Delsarte–Yudin bounds for 29 pure states on ℂP² with the double-Gaussian potential exp(−2.5r²) − 0.25 exp(−0.625r²)

N = 29 pure states of a system with 3 levels act as classical particles. Unit vectors x and y have the distance r = √(1 − |⟨x,y⟩|²). The energy E sums exp(−2.5r²) − 0.25 exp(−0.625r²) over all 406 pairs, and E₀ is its minimum. Particles may coincide.

Bounds are rounded outwards (lower ones down, upper ones up). Gaps and the slack on the trial come from the printed bounds, and shares of the slack are rounded so that they add up.

Write exp(−2.5r²) − 0.25 exp(−0.625r²) as f(t), with t = |⟨x,y⟩|². The zonal polynomials of ℂP² are P₁ = (3t − 1)/2, P₂ = (10t² − 8t + 1)/3, P₃ = (35t³ − 45t² + 15t − 1)/4, P₄ = (126t⁴ − 224t³ + 126t² − 24t + 1)/5, P₅ = (462t⁵ − 1050t⁴ + 840t³ − 280t² + 35t − 1)/6, … By the addition theorem, each structure factor S_k = 1 + (2/29) Σ_pairs P_k(t) is a sum of squares. For h = Σ c_k P_k,
E = 420.5 c₀ − 14.5 h(1) + Σ_pairs (f − h) + 14.5 Σ_(k≥1) c_k S_k,
so E₀ ≥ 420.5 c₀ − 14.5 h(1) if h ≤ f and c₁, c₂, … ≥ 0. Numerically f = 0.0614 + 0.351 P₁ + 0.237 P₂ + 0.0794 P₃ + 0.0176 P₄ + 0.00291 P₅ + 0.000383 P₆ + (4.19×10⁻⁵) P₇ + (3.91×10⁻⁶) P₈ + … No coefficient with 1 ≤ k ≤ 20 is below −10⁻⁵.

Linear programs find h, and interval arithmetic proves h ≤ f. The dual optimum (uncertified) gives a particle w partners at each contact point t, and its first negative S_k shows the least degree worth trying next.
degree | t (w) with w ≥ 0.01 | f(t) | lower bound | next S_k ≤ −0.002 (k ≤ 20) | seconds
1 | 0.31 (28) | 0.016 | 6.32 | S₂ = −3.8 | 0.03
2 | 0 (8.4), 0.442 (19.6) | −0.052, 0.071 | 14.03 | S₃ = −1.8 | 0.03
3 | 0.107 (14), 0.513 (14) | −0.036, 0.112 | 15.2853 | S₆ = −0.13 | 0.04
6 | 0 (0.35), 0.112 (13.8), 0.514 (13.9) | −0.052, −0.035, 0.112 | 15.2894 | – | 0.04

The best of 300 descents has, numerically, 29 inequivalent sites, with t from 0.007 to 0.651. Its S_k start 2.2×10⁻⁵, 0.00049, 0.0045, 1.2, 2.0, 0.49, 0.72, 1.1. Its verified energy gives 15.2894 ≤ E₀ ≤ 15.3579. Random positions average 24.932, so the correlation energy (the amount that the upper bound saves) is 9.574. Relative to the correlation energy, the gap is 94% at degree 1, 14% at 2, 0.76% at 3 and 0.72% at 6.

A short certificate is exactly
h = 0.05936 + 0.3402 P₁ + 0.2148 P₂ + 0.0536 P₃,
with h ≤ f proved on 11 subintervals. It has h(1) = 0.66796 against f(1) = 0.75, so E₀ ≥ 15.2754. Its slack on the trial is 0.0825. From unrounded values, the S_k supply 6.3% of that, including S₃ (4.3%). The table shares out the rest, assigning the trial's pairs to the nearest local minimum of f − h.
t | P₁, P₂, P₃ | f | h | pairs | share of slack
0.108 | −0.338, 0.084, 0.035 | −0.03563 | −0.03567 | 207 | 49.8%
0.513 | 0.27, −0.157, −0.106 | 0.11157 | 0.11157 | 199 | 43.9%

The same h gives E₀ ≥ 0.02968N² − 0.33398N for every N.
N | lower | upper
27 | 12.6192 | 12.7012
28 | 13.9176 | 14.0009
29 | 15.2754 | 15.3579
30 | 16.6926 | 16.7727
31 | 18.1691 | 18.2683